Bottom of the lowest band, from local energies, in a square lattice with plane group p4mm

A particle in the infinite continuum has H = −∇² + V, where

V = −1.5 C₁ + 1.5 C₂ − 1.5 C₃
C₁ = cos x + cos y
C₂ = cos 2x cos y + cos x cos 2y
C₃ = cos 2x cos 2y

Lengths are in units of a/2π and energies of (2πħ/a)²/2m, for a square of side a. Reciprocal vectors G = (h, j) have integer entries, and |G|² = h² + j². Bound the least energy E₀, which is measured from V's mean.

Bounds are rounded outwards (lower ones down, upper ones up). Percentages come from the printed numbers.

Term by term V ≥ −(1.5×2 + 1.5×2 + 1.5×1) = −7.5, and subdividing the cell proves V ≥ v = −2.72. To improve on E₀ ≥ −2.72, write H = (∇ + ∇S)†·(∇ + ∇S) + ε, with S real and periodic. Here ε = V + ∇²S − |∇S|² is the local energy of exp(−S). The first term is nonnegative and annihilates exp(−S), so min ε ≤ E₀ ≤ max ε (Barta).

Build S from C₁, C₂ and C₃. Each symmetrized wave C below has −∇²C = tC, so its coefficient in ∇Cᵢ·∇Cⱼ is that in CᵢCⱼ times (tᵢ + tⱼ − t)/2.

wave | t | size at most
C₁ | 1 | 2
C₂ | 5 | 2
C₃ | 8 | 1
C₄ = cos x cos y | 2 | 1
C₅ = cos 2x + cos 2y | 4 | 2
C₆ = cos 3x + cos 3y | 9 | 2
C₇ = cos 3x cos y + cos x cos 3y | 10 | 2
C₈ = cos 3x cos 2y + cos 2x cos 3y | 13 | 2
C₉ = cos 4x + cos 4y | 16 | 2
C₁₀ = cos 4x cos y + cos x cos 4y | 17 | 2
C₁₁ = cos 3x cos 3y | 18 | 1
C₁₂ = cos 4x cos 2y + cos 2x cos 4y | 20 | 2
C₁₃ = cos 4x cos 3y + cos 3x cos 4y | 25 | 2
C₁₄ = cos 4x cos 4y | 32 | 1

C₁² = 1 + 2 C₄ + (1/2) C₅, so |∇C₁|² = 1 − (1/2) C₅
C₁C₂ = C₄ + (1/2) C₅ + C₃ + (1/2) C₇, so ∇C₁·∇C₂ = 2 C₄ + (1/2) C₅ − C₃ − C₇
C₁C₃ = (1/2) C₂ + (1/2) C₈, so ∇C₁·∇C₃ = C₂ − C₈
C₂² = 1/2 + (1/2) C₄ + (1/4) C₅ + (1/2) C₇ + (1/4) C₉ + (1/2) C₁₁ + (1/4) C₁₂, so |∇C₂|² = 5/2 + 2 C₄ + (3/4) C₅ − (3/4) C₉ − 2 C₁₁ − (5/4) C₁₂
C₂C₃ = (1/4) C₁ + (1/4) C₆ + (1/4) C₁₀ + (1/4) C₁₃, so ∇C₂·∇C₃ = (3/2) C₁ + (1/2) C₆ − (1/2) C₁₀ − (3/2) C₁₃
C₃² = 1/4 + (1/4) C₉ + (1/4) C₁₄, so |∇C₃|² = 2 − 2 C₁₄

For S = s₁C₁ + s₂C₂ + s₃C₃, ε has mean −s₁² − 2.5 s₂² − 2 s₃², and its terms include C₁ times −1.5 − s₁ − 3 s₂s₃, C₂ times 1.5 − 5 s₂ − 2 s₁s₃ and C₃ times −1.5 − 8 s₃ + 2 s₁s₂.

The coefficients −1.5, 0.3 and −0.1875 would make ∇²S cancel V. Tuned for a term-by-term estimate, S = −0.15 C₁ + 0.29 C₂ − 0.2 C₃ gives
ε = −0.31275 − 1.176 C₁ − 0.01 C₂ + 0.013 C₃ + 0.0058 C₄ − 0.008325 C₅ + 0.058 C₆ − 0.087 C₇ + 0.06 C₈ + 0.063075 C₉ − 0.058 C₁₀ + 0.1682 C₁₁ + 0.105125 C₁₂ − 0.174 C₁₃ + 0.08 C₁₄.
The waves add up to at most 3.867 in size, so E₀ ≥ −4.18, which is no better than v.

Tuned for the true minimum, S = −0.53 C₁ + 0.21 C₂ − 0.16 C₃ gives
ε = −0.44235 − 0.8692 C₁ + 0.2804 C₂ − 0.4426 C₃ + 0.357 C₄ + 0.218675 C₅ + 0.0336 C₆ − 0.2226 C₇ + 0.1696 C₈ + 0.033075 C₉ − 0.0336 C₁₀ + 0.0882 C₁₁ + 0.055125 C₁₂ − 0.1008 C₁₃ + 0.0512 C₁₄.
Subdivision proves −1.39 ≤ ε ≤ 1.7 everywhere.

Since min ε is concave in S, it can be maximized numerically, and then proved by subdivision. The listed waves join S in order of their terms' sizes in the last ε above. The shortfall is measured from the upper end of −1.20005 ≤ E₀ ≤ −1.20004, which Ritz's method and a Schur complement give in 493 fully symmetric functions (the ground state is positive, so it has that symmetry).

waves in S | rounded coefficients of C₁, C₂, C₃ | E₀ ≥ | relative shortfall | time
C₁, C₂ and C₃ | −0.54, 0.22, −0.16 | −1.380 | 15% | 40 ms
+ C₅, C₇ | −0.65, 0.18, −0.14 | −1.289 | 7.4% | 61 ms
+ C₄, C₈, C₁₃ | −0.75, 0.20, −0.18 | −1.260 | 5.0% | 86 ms
+ C₆, C₉, C₁₀, C₁₁, C₁₂, C₁₄ | −0.90, 0.14, −0.16 | −1.222 | 1.8% | 0.4 s
+ 14 more from the previous row's ε | −0.95, 0.15, −0.18 | −1.2027 | 0.22% | 3.6 s

Add one wave to C₁, C₂ and C₃ and optimize again, for six of the eleven others. C₄ with a rounded coefficient of −0.20 gives E₀ ≥ −1.340 (removing 22% of the shortfall), C₅ with 0.043 gives −1.305 (42%), C₇ with 0.0047 gives −1.369 (6.1%), C₈ with 0.0060 gives −1.344 (20%) and C₁₂ with 0.0013 gives −1.367 (7.2%). C₁₃ removes little or nothing.

Second-order perturbation theory gives −1.5²×1/1 − 1.5²×(1/2)/5 − 1.5²×(1/4)/8 ≈ −2.545, which is provably too low, by about 112% of |E₀|.